Error bounds on the C–P midpoint density in triplet CP⁺

CP⁺ has a bond of 1.62 Å, with z pointing from C to P. Ĥ is the Coulomb Hamiltonian of 8 electrons (12 more are frozen) in 8 orbitals: 5σ² 6σ² 2π³ 7σ¹ of Hartree–Fock (ROHF) in cc-pVTZ, and the 3 virtual combinations closest to the STO-3G space. Its rounded integrals define a finite-basis problem, not the continuum one. Energies are in mEh, with totals counted from E(ROHF) = −378.132 Eh. The spin-averaged Fock levels are 5σ −1253 (53% on C), 6σ −859 (83% on P), 2π −682/−511, 7σ −539 (91% on C), 3π −135/−131 and 8σ 273 (61% on P). Percentages are uncertified weights of orbitals on atoms and, below, of vectors in excitations i → a of the ROHF determinant (only the largest are listed).

ψ is the lowest of 592 ³B₂ states (in C₂v), and A is the C–P midpoint density, the density of all electrons halfway between those nuclei (in a₀⁻³). Operators are projected on these states. Atomic orbitals are the valence STO-3G functions, projected on the active orbitals and Löwdin-orthogonalized. Enclose ⟨A⟩ in ψ from the means E, a and standard deviations σ, Δ of Ĥ, A in trial states φ: configuration interaction truncated by excitation rank. A sharp floor under the second level may be used. Bounds are rounded outwards. Widths are taken from the printed bounds; other table entries, intermediate steps and diagnostics use unrounded values.

As an exception, ratios quoted in the text come from the printed numbers. Bounds on sin θ are rounded up, and the worst-case cos θ down.

The one-electron matrix of A has the rounded eigenvalues 0 (×7), 0.1259, and the frozen electrons add 0.0026. Filling the unrounded ones from either end with 5 up spins and 3 down spins gives A₋ = 0.002 ≤ A ≤ A₊ = 0.255. Shell by shell, ROHF gives 0.00258 (frozen electrons) + 2×0.08185 (5σ) + 2×0.00958 (6σ) + 0.03104 (7σ) ≈ 0.2165. The determinant's Δ² = 0.0504² (5σ → 7σ) + 2×0.0168² (5σ → 8σ) + 0.0172² (6σ → 7σ) + 0.0103² (7σ → 8σ) + 2×0.00573² (6σ → 8σ) ≈ 0.0598², and its σ² = 333² is 28% 2π² → 3π², 18% 5σ 2π → 3π 8σ and 9.7% 6σ 2π → 3π 8σ. The second ³B₂ level (45% 2π → 3π), rounded down, is β = 67. A verified Cholesky factorization of Ĥ − β plus a rank-one term proves that only ψ lies below it (this step needs the whole matrix, and is not timed below).

Write ψ = φ cos θ + χ sin θ, with χ ⊥ φ. Any admixture of levels above β adds to the spread of φ's energy, so (Temple, Eckart) tan θ ≤ σ/(β − E), which for CISD is 116.5/(67 + 92.4): at worst, sin θ = 0.5901 and cos θ = 0.8073. If B ⪰ 0 has mean b in φ, Cauchy–Schwarz gives ⟨B⟩ ≥ ⟨ψ|B|φ⟩²/b ≥ (b cos θ − Δ sin θ)²/b for a positive bracket (Weinhold). Here a = 0.2149 and Δ = 0.06036. For B = A − 0.002 the bracket is 0.2129×0.8073 − 0.06036×0.5901 = 0.1363, so ⟨A⟩ ≥ 0.002 + 0.1363²/0.2129 ≈ 0.089. For B = 0.255 − A the bracket is 0.0401×0.8073 − 0.06036×0.5901 = −0.0032, which adds nothing to A₊.

The same steps for each trial state, with the milliseconds taken to find it, give:
φ | dimension | ms | E | σ | a | Δ | sin θ ≤ | lower | upper
ROHF | 1 | <0.1 | 0.0 | 333 | 0.2165 | 0.0598 | 0.981 | A₋ | A₊
CIS | 14 | 0.2 | −6.6 | 327 | 0.2169 | 0.0589 | 0.976 | A₋ | A₊
CISD | 91 | 0.6 | −92.4 | 116 | 0.2149 | 0.0604 | 0.591 | 0.089 | A₊
CISDT | 288 | 4 | −95.1 | 93.1 | 0.2147 | 0.0605 | 0.499 | 0.113 | A₊
CISDTQ | 502 | 15 | −99.7 | 19.1 | 0.2144 | 0.0608 | 0.114 | 0.198 | 0.228
CISDTQ5 | 582 | 22 | −99.8 | 7.15 | 0.2144 | 0.0608 | 0.0429 | 0.208 | 0.220

The width at CISDTQ5 is 5.8 times 0.00206, the distance from ROHF's 0.21647 to the uncertified true 0.21441.

Diagonalization (uncertified) gives E₀ = −99.82 and ⟨A⟩ = 0.21441, and locates the slack. For some of the trial states, the table compares the bound on sin θ that an exact E₀ would allow with the true value, and then shows what the error χ is made of and how much it changes ⟨A⟩:
φ | E − E₀ | Eckart's √((E − E₀)/(β − E₀)) | true sin θ | χ | unsigned cosine of χ and (A − a)φ | linear term, sin 2θ ⟨χ, Aφ⟩ | ⟨A⟩ − a
CISD | 7.4 | 0.22 | 0.076 | 49% quadruples | 0.027 | −0.00025 | −0.00053
CISDT | 4.7 | 0.17 | 0.058 | 84% quadruples | 0.025 | −0.00017 | −0.00034
CISDTQ | 0.15 | 0.030 | 0.0080 | 87% 5-fold excitations | 0.017 | −1.6×10⁻⁵ | −2.4×10⁻⁵
CISDTQ5 | 0.016 | 0.0099 | 0.0023 | 97% 6-fold excitations | 0.0099 | −2.8×10⁻⁶ | −3.7×10⁻⁶

At CISDT, the bound on sin θ is 8.6 times the truth: it allows for an error only 167 above E₀, while the root-mean-square excitation is 1610. For CISDT, (A − a)φ is 85% singles and χ mainly quadruples, and taking the two as parallel overstates the linear term 40-fold.

With CISDTQ5's sin θ ≤ 0.0429, other observables are bounded too:
observable | range | ROHF | a | Δ | lower | upper
spin population of P, n↑ − n↓ on that atom for the largest S_z | [−2, 4] | 0.4 | 0.43 | 0.980 | 0.33 | 0.52
quadrupole moment Θ_zz, ½Σq(3z² − r²) over all charges q, about the centre of nuclear charge (in ea₀²) | [−17.6, 20.3] | 3.26 | 3.21 | 4.74 | 2.77 | 3.65

Varying C–P, with new orbitals, CISDTQ5 gives:
C–P | β − E | σ | sin θ ≤ | range | a | Δ | lower | upper
1.40 Å | 199 | 4.77 | 0.0240 | [0.012, 0.357] | 0.3126 | 0.0762 | 0.3087 | 0.3162
1.62 Å | 167 | 7.15 | 0.0429 | [0.002, 0.255] | 0.214 | 0.0608 | 0.208 | 0.220
1.90 Å | 107 | 8.93 | 0.0829 | [0, 0.168] | 0.133 | 0.0440 | 0.124 | 0.140
2.20 Å | 56 | 6.34 | 0.112 | [0, 0.109] | 0.079 | 0.0299 | 0.071 | 0.086
2.60 Å | 21 | 3.27 | 0.153 | [0, 0.0586] | 0.0375 | 0.0165 | 0.0318 | 0.0427

So ⟨A⟩ falls at each step from 1.40 Å to 2.60 Å.